Effective mass along ∇z from the ground state's density, in a base-centred monoclinic lattice with space group C2/m

In the infinite continuum, H = −∇² + (∇²√ρ)/√ρ has ground state √ρ, where

ρ = 1 − 0.3 C₁ − 0.6 C₂
C₁ = cos z
C₂ = cos(x − z) cos y

The coordinates are the phases of the reciprocal basis vectors, in which ∇² = ∂x² + 0.5∂x∂z + 0.75∂y² + 2∂z². For small k along ∇z the lowest band is φ|k|². Bound φ = m/m*, which is also a mean-field condensate's superfluid fraction at this density.

Bounds are rounded outwards (lower ones down, upper ones up). Percentages come from the printed numbers.

For periodic u, the state √ρ exp(iκ(z + u)) has energy κ²J, where J = ⟨ρ|∇(z + u)|²⟩ is a mean over the cell. The best u is exact to order κ², so φ = min J/2. Term by term, 0.1 ≤ ρ ≤ 1.9, so φ ≥ 0.1. By Cauchy–Schwarz, any conserved current also gives a lower bound. A uniform one gives φ ≥ 1/⟨1/ρ⟩ ≥ 0.81. At fixed z, ρ averages to 1 − 0.3 cos z, so the best u(z) gives the harmonic mean of that, φ ≤ 0.954.

Any u has a residual r = ∇·ρ∇(z + u), and correcting it would lower J by exactly ⟨r (−∇·ρ∇)⁻¹ r⟩. Replacing ρ there by its extremes puts the minimum between J − R/0.1 and J − R/1.9, where R = ⟨r (−∇²)⁻¹ r⟩. These seven waves are needed, with −∇²f = tf:

wave | t | mean square
f₁ = sin z | 2 | 1/2
f₂ = sin(x − z) cos y | 3.25 | 1/4
f₃ = sin x cos y | 1.75 | 1/4
f₄ = sin 2z | 8 | 1/2
f₅ = sin(x − 2z) cos y | 8.75 | 1/4
f₆ = sin(2x − 2z) | 10 | 1/2
f₇ = sin(2x − 2z) cos 2y | 13 | 1/4

∇z·∇C₁ = −2 f₁ and ∇z·∇C₂ = 1.75 f₂. So u = 0 has r = 0.6 f₁ − 1.05 f₂ and R = 0.6²×(1/2)/2 + 1.05²×(1/4)/3.25 ≈ 0.17481, giving 0.125 ≤ φ ≤ 0.954, which gains nothing from below. Next vary u in f₁ and f₂.

−∇·(C₁∇f₁) = 2 f₄
−∇·(C₂∇f₁) = (1/8) f₃ − (15/8) f₅
−∇·(C₁∇f₂) = (3/4) f₃ + (5/2) f₅
−∇·(C₂∇f₂) = (5/4) f₆ + (13/8) f₇

With coefficients c₁ and c₂, J = 2 − 0.6 c₁ + 0.525 c₂ + c₁² + 0.8125 c₂². Near its minimum, u = 0.3 f₁ − 0.32 f₂ has J ≈ 1.8252 and
r = −0.01 f₂ − 0.0495 f₃ + 0.18 f₄ − 0.5775 f₅ − 0.24 f₆ − 0.312 f₇.
Then R ≈ 0.0167 (its largest parts being 57% from f₅, 17% from f₆ and 12% from f₄), so 0.829 ≤ φ ≤ 0.909. The best u has the symmetry of ∇z·∇ρ, and all such waves up to a cutoff give:

symmetrized waves in u | J/2 ≤ | φ ≥ | φ ≤ | width/(1 − φ) | time
3 with t ≤ 3.25 | 0.913 | 0.829 | 0.909 | 81% | 0.9 ms
7 with t ≤ 5 | 0.913 | 0.829 | 0.909 | 81% | 1 ms
17 with t ≤ 10 | 0.905 | 0.881 | 0.904 | 23% | 0.8 ms
41 with t ≤ 19 | 0.9021 | 0.8944 | 0.9017 | 7.4% | 5 ms
91 with t ≤ 32 | 0.9012 | 0.8985 | 0.9011 | 2.6% | 2 ms
203 with t ≤ 56.75 | 0.90081 | 0.90035 | 0.90079 | 0.44% | 8 ms
449 with t ≤ 98 | 0.900736 | 0.900659 | 0.900732 | 0.074% | 24 ms
603 with t ≤ 120 | 0.900727 | 0.900696 | 0.900725 | 0.029% | 46 ms

So 1.110216 ≤ m*/m ≤ 1.110253. Second order in ρ − 1 gives 1 − 0.17481/2, which is provably too high, by about 12% of 1 − φ. Along ∇x, φ lies in [0.9813, 0.9814], so that direction is lighter. Along ∇y, φ lies in [0.9775, 0.9776], so that direction is lighter.

Changing the modulation gives:

ρ | second order | certified φ
1 − 0.15 C₁ − 0.3 C₂ | 0.9781 | [0.9775, 0.9776]
1 − 0.6 C₂ | 0.9576 | [0.9547, 0.9548]
1 − 0.3 C₁ | 0.9550 | [0.9539, 0.9540]